Quantum Max Cut on a triangle-free graph with 12 vertices and 18 edges

On 12 qubits, hᵢⱼ = (1 − SWAPᵢⱼ)/2 projects on a singlet. Bound the top eigenvalue λ of Σ hᵢⱼ over the 18 edges 1–2, 1–8, 2–3, 2–6, 2–10, 3–4, 4–5, 4–8, 4–11, 5–6, 6–7, 6–12, 7–8, 8–9, 9–10, 9–12, 10–11, 11–12.

Bounds are rounded outwards (lower ones down, upper ones up). Percentages come from the printed bounds, and the share of λ that the matching achieves is rounded down.

Any state's score bounds λ from below. A maximum cut, {1,3,5,7,8,10,12} | {2,4,6,9,11}, misses 1–8, 2–6, 4–11, 7–8, and scores 14/2 as a product state. Singlets on the matching 1–8, 2–3, 4–5, 6–7, 9–10, 11–12 leave 1/4 on the other edges, and score 6 + 12/4 = 9.

From above, a star of d edges has Σh ≤ (d+1)/2, so the positive parts of 2⟨h⟩ − 1 form a fractional matching. Its dual, yᵢ + yⱼ ≥ 1 with y = 1/2 on every vertex, gives λ ≤ (18 + 6)/2 = 12.

Squares of Hermitian operators are nonnegative, and expand by h² = h and {hᵢⱼ, hᵢₖ} = (hᵢⱼ + hᵢₖ − hⱼₖ)/2. Images are under the 8 symmetries generated by (2 8)(3 7)(4 6)(9 10)(11 12) and (1 3)(4 8)(5 7)(9 11).
  (8 − 4(h₁,₂ + h₂,₃) − 2h₂,₆ − 3h₂,₁₀)² = 64 − 30(h₁,₂ + h₂,₃) − 17h₂,₆ − 24h₂,₁₀ − 8h₁,₃ − 4(h₁,₆ + h₃,₆) − 6(h₁,₁₀ + h₃,₁₀) − 3h₆,₁₀, weight 2, 4 images
  (10 − 5(h₁,₂ + h₂,₃) − 2h₂,₆ − 3h₂,₁₀)² = 100 − 50(h₁,₂ + h₂,₃) − 23h₂,₆ − 33h₂,₁₀ − 12.5h₁,₃ − 5(h₁,₆ + h₃,₆) − 7.5(h₁,₁₀ + h₃,₁₀) − 3h₆,₁₀, weight 1, 4 images
  (7 − 2h₂,₁₀ − 4(h₉,₁₀ + h₁₀,₁₁))² = 49 − 16h₂,₁₀ − 28(h₉,₁₀ + h₁₀,₁₁) − 4(h₂,₉ + h₂,₁₁) − 8h₉,₁₁, weight 2, 4 images
The weighted sum is ≥ 0, with constant 4×2×64 + 4×100 + 4×2×49 = 1304. Dropping non-edges, each coefficient of −h should reach 112:
  8 edges like 1–2: 2×30 + 50 = 110, short by 2 each
  2–6, 4–8: 2×2×17 + 2×23 = 114
  2–10, 4–11, 6–12, 8–9: 2×24 + 33 + 2×16 = 113
  9–10, 9–12, 10–11, 11–12: 2×2×28 = 112
Since h ≤ 1, λ ≤ (1304 + 16)/112 < 11.7858.

Diagonalization certifies 10.1666 ≤ λ ≤ 10.1667. Measured from the lower end, the stars are 18% off and these squares 16%. At level k of a hierarchy, a semidefinite program finds the best sum of squares of degree-k polynomials in Paulis or swaps:
  Pauli level 1 (13 moments): λ ≤ 14.2939, 41% off
  swap level 1 (225 moments): λ ≤ 10.7427, 5.7% off
  Pauli level 2 (225 moments, 0.2 s): λ ≤ 10.4259, 2.6% off
  swap level 1 plus products of two edges (897 moments, 2 s): λ ≤ 10.1833, 0.16% off

Uncertified ⟨h⟩ at swap level 1 (in brackets, the top eigenstate), for one edge of each symmetry class: 0.65 (0.56) on 1–2, 0.42 (0.63) on 2–6, 0.49 (0.39) on 2–10, 0.68 (0.71) on 9–10. The relaxation puts 12.037 on the 36 pairs within {1,2,3,4,8…12}, where a total spin ≥ 1/2 allows (9 − 1)(9 + 3)/8 = 12. That constraint with its symmetry images gives 10.7394, closing 1% of the gap.

Total spin 6 scores 0. For each lower total spin S, the top eigenvalue, and its bound from swap level 1 with ⟨hS²⟩ = S(S+1)⟨h⟩ imposed:
  S = 5, irrep [11,1], dimension 12 − 1 = 11: x/2 ≈ 2.933, where x³ − 10x² + 28x − 22 = 0; bound 3.069
  S = 4, irrep [10,2], dimension 66 − 12 = 54: 5.783; bound 5.962
  S = 3, irrep [9,3], dimension 220 − 66 = 154: 7.693; bound 8.240
  S = 2, irrep [8,4], dimension 495 − 220 = 275: 9.033; bound 9.778
  S = 1, irrep [7,5], dimension 792 − 495 = 297: 9.889; bound 10.618
  S = 0, irrep [6,6], dimension 924 − 792 = 132: 10.167; bound 10.646
Only S = 0 and 1 have bounds reaching λ.

By the printed squares alone, the matching achieves 9/11.7858 ≥ 76.3% of λ.